Onsager's bound for 65 ions in a round harmonic trap

65 classical point ions move in three dimensions: 15 of kind A (charge q = 1, stiffness s = 1), 40 of kind B (charge q = 1, stiffness s = 2) and 10 of kind C (charge q = 1, stiffness s = 4). A pair at distance r has the energy qq′/r, and the trap gives each particle qsρ²/2, where ρ is its distance from the centre. Enclose the lowest energy E₀.

Bounds are rounded outwards (lower ones down, upper ones up). Percentage gaps come from the printed bounds.

Onsager's idea is to smear each charge over a ball of radius a. By Newton's theorem that can only lower the repulsions, and it adds the self-energy 3q²/(5a). The result is a charged fluid, whose energy is convex in its density, so it can't lie below the fluid's equilibrium.

The fluid. A layer that encloses the charge y balances at ρ³ = y/s, and adds (3/2)(sy²)^(1/3) per unit charge, whose integral is 0.9(sy⁵)^(1/3). Stiffer kinds lie inside, with empty gaps between them.
kind | y | ρ | energy
C | 0 to 10 | 0 to 1.357 | 66.31
B | 10 to 50 | 1.71 to 2.924 | 716.86
A | 50 to 65 | 3.684 to 4.021 | 334.98
The total is 1118.15.

Smearing also raises a particle's trap energy by (3/10)qsa². The two costs are least at a³ = q/s, when the ball has the fluid's density, and then total 0.9q²/a. The table uses the unrounded a.
kind | a | cost each | cost in all
A | 1 | 0.9 | 13.50
B | 0.7937 | 1.13393 | 45.36
C | 0.63 | 1.42866 | 14.29
Subtracting 73.15 gives E₀ ≥ 1045.00.

The best of 300 numerical descents gives 1045.00 ≤ E₀ ≤ 1051.36. Its particles lie at these ρ:
kind | fluid | crystal | 2a | median distance to the nearest particle of any kind
A | 3.68–4.02 | 15 at 3.79–3.80 | 2.00 | 1.72
B | 1.71–2.92 | 40 at 2.28–2.46 | 1.59 | 1.33
C | 0.00–1.36 | 10 at 0.93–0.96 | 1.26 | 1.01

Overlapping balls account for 2.0% of the gap (uncertified, from unrounded values): 16 AB pairs within 1.79, the closest at 1.59 (under 0.1%); 102 BB pairs within 1.59, the closest at 1.28 (1.1%) and 24 CC pairs within 1.26, the closest at 1.01 (0.9%). The rest is the smeared crystal's energy above the fluid's. Relative to the correlation energy, 66.79, by which the crystal undercuts the 1118.15 of the fluid, the gap is 9.5%. Other shapes, each at its best size, do no better:
smearing | lower bound | gap
hollow spheres | 1041.35 | 15%
Gaussian clouds | 1042.52 | 13%
balls of one radius, 0.784 | 1043.51 | 12%

By the virial theorem the trap holds a third of E₀, so in any ground state its energy is between 348.33 and 350.46.